Random isotopes in a harmonic stacked kagome lattice: the zero-point energy

Atoms of mass 1 on the infinite stacked kagome lattice (kagome layers directly above one another) have one displacement x each. A site has 4 in-plane bonds and 2 interlayer bonds. A bond costs ½K(x_i − x_j)², with K = 4 (in-plane) and 1 (interlayer). Independently, with probability 1/5, each atom has its mass multiplied by 3.
Bound the quantum ground-state energy per atom, e, with ħ = 1.

Bounds and ranges, including those in percent, are rounded outwards (lower ends down, upper ends up). Gaps and other percentages come from the printed bounds.

Let ξ = 1 or 1/3 be the factor on an atom's inverse mass, so that ξ_k = ⟨ξᵏ⟩ = 13/15, 37/45, 109/135, 65/81. With D the force-constant matrix in mass-weighted coordinates, e = ½ tr √D per atom. This is 2.04777 to 2.04786 if every ξ = 1, and 1.18228 to 1.18233 if every ξ = 1/3. It is jointly concave in the ξ's and, as a trace norm, jointly convex in their square roots. By Jensen's inequality, the uniform crystal with ξ = 13/15 gives e ≤ 1.9065, and that with ξ = 0.838 ≤ ⟨√ξ⟩² gives e ≥ 1.8745. The latter is also the energy of two pure domains, up to rounding.

At most μ₀ = 1 mode per atom can have ω > 0. The moments μ_k = tr Dᵏ per atom are sums over closed walks on the atoms. Staying has the weight 18/m, and stepping along a bond −K/m. Using one atom j times brings a factor ξ_j:
μ₁ = 18ξ₁ = 15.6
μ₂ = 324ξ₂ + 66ξ₁² = 23698/75
μ₃ = 5832ξ₃ + 3564ξ₁ξ₂ − 256ξ₁³ = 23901188/3375
μ₄ = 104976ξ₄ + 85536ξ₁ξ₃ + 43794ξ₂² − 11772ξ₁²ξ₂ + 256ξ₁⁴ ≈ 166575.3

Now 2e sums ω over the modes, and μ_k sums ω²ᵏ. By Hölder's inequality, e ≤ ½√(μ₀μ₁) ≤ 1.9749 and e ≥ ½√(μ₁³/μ₂) ≥ 1.7331. Polynomials that are nonnegative for ω ≥ 0 and have no odd power beyond ω, summed over the modes, do better:
(ω − 3)²(ω − 5)²(ω² + 16ω + 79) = ω⁶ − 83ω⁴ + 3811ω² − 15360ω + 17775 ≥ 0, so 30720e ≤ 17775μ₀ + 3811μ₁ − 83μ₂ + μ₃, or e ≤ 1.8908.
ω(ω − 3)²(ω − 5)²(79ω³ + 1264ω² + 7201ω + 15360) = 79ω⁸ − 5597ω⁶ + 145549ω⁴ − 2066175ω² + 3456000ω ≥ 0, so 6912000e ≥ 2066175μ₁ − 145549μ₂ + 5597μ₃ − 79μ₄, or e ≥ 1.8403.

Such polynomials with n double roots need the moments up to μ_2n, and the best roots are Gauss nodes. The moments are exact, from an expansion in the fluctuations of ξ with the listed number of terms.
n | μ_2n/μ_(2n−1) | terms | e ≥ | e ≤ | gap/upper bound | seconds from n − 1 to n
2 | 23.5 | 472 | 1.841 | 1.888 | 2.5% | 0.003
3 | 24.6 | 3923 | 1.8649 | 1.8793 | 0.77% | 0.006
4 | 25.2 | 30873 | 1.8716 | 1.8775 | 0.31% | 0.04
5 | 25.6 | 235709 | 1.87417 | 1.87685 | 0.14% | 0.4
6 | 25.9 | 1780024 | 1.87517 | 1.87662 | 0.077% | 4
In all, 1.87517 ≤ e ≤ 1.87662.

The random mixture lies 0.02% to 0.11% above two pure domains, so zero-point motion strictly favours demixing. At other probabilities, with n = 5 or the domains for the lower bound:
probability | μ₁ | μ₂ | e ≥ | e ≤ | excess over domains
0.1 | 16.8 | 26452/75 | 1.96122 (domains) | 1.96263 | at most 0.072%
0.25 | 15 | 1787/6 | 1.83139 (domains) | 1.83388 | at most 0.14%
0.5 | 12 | 628/3 | 1.6150 (domains) | 1.6183 | at most 0.21%
0.75 | 9 | 124.5 | 1.39865 (domains) | 1.40132 | at most 0.20%
0.9 | 7.2 | 75.36 | 1.26882 (domains) | 1.27042 | at most 0.13%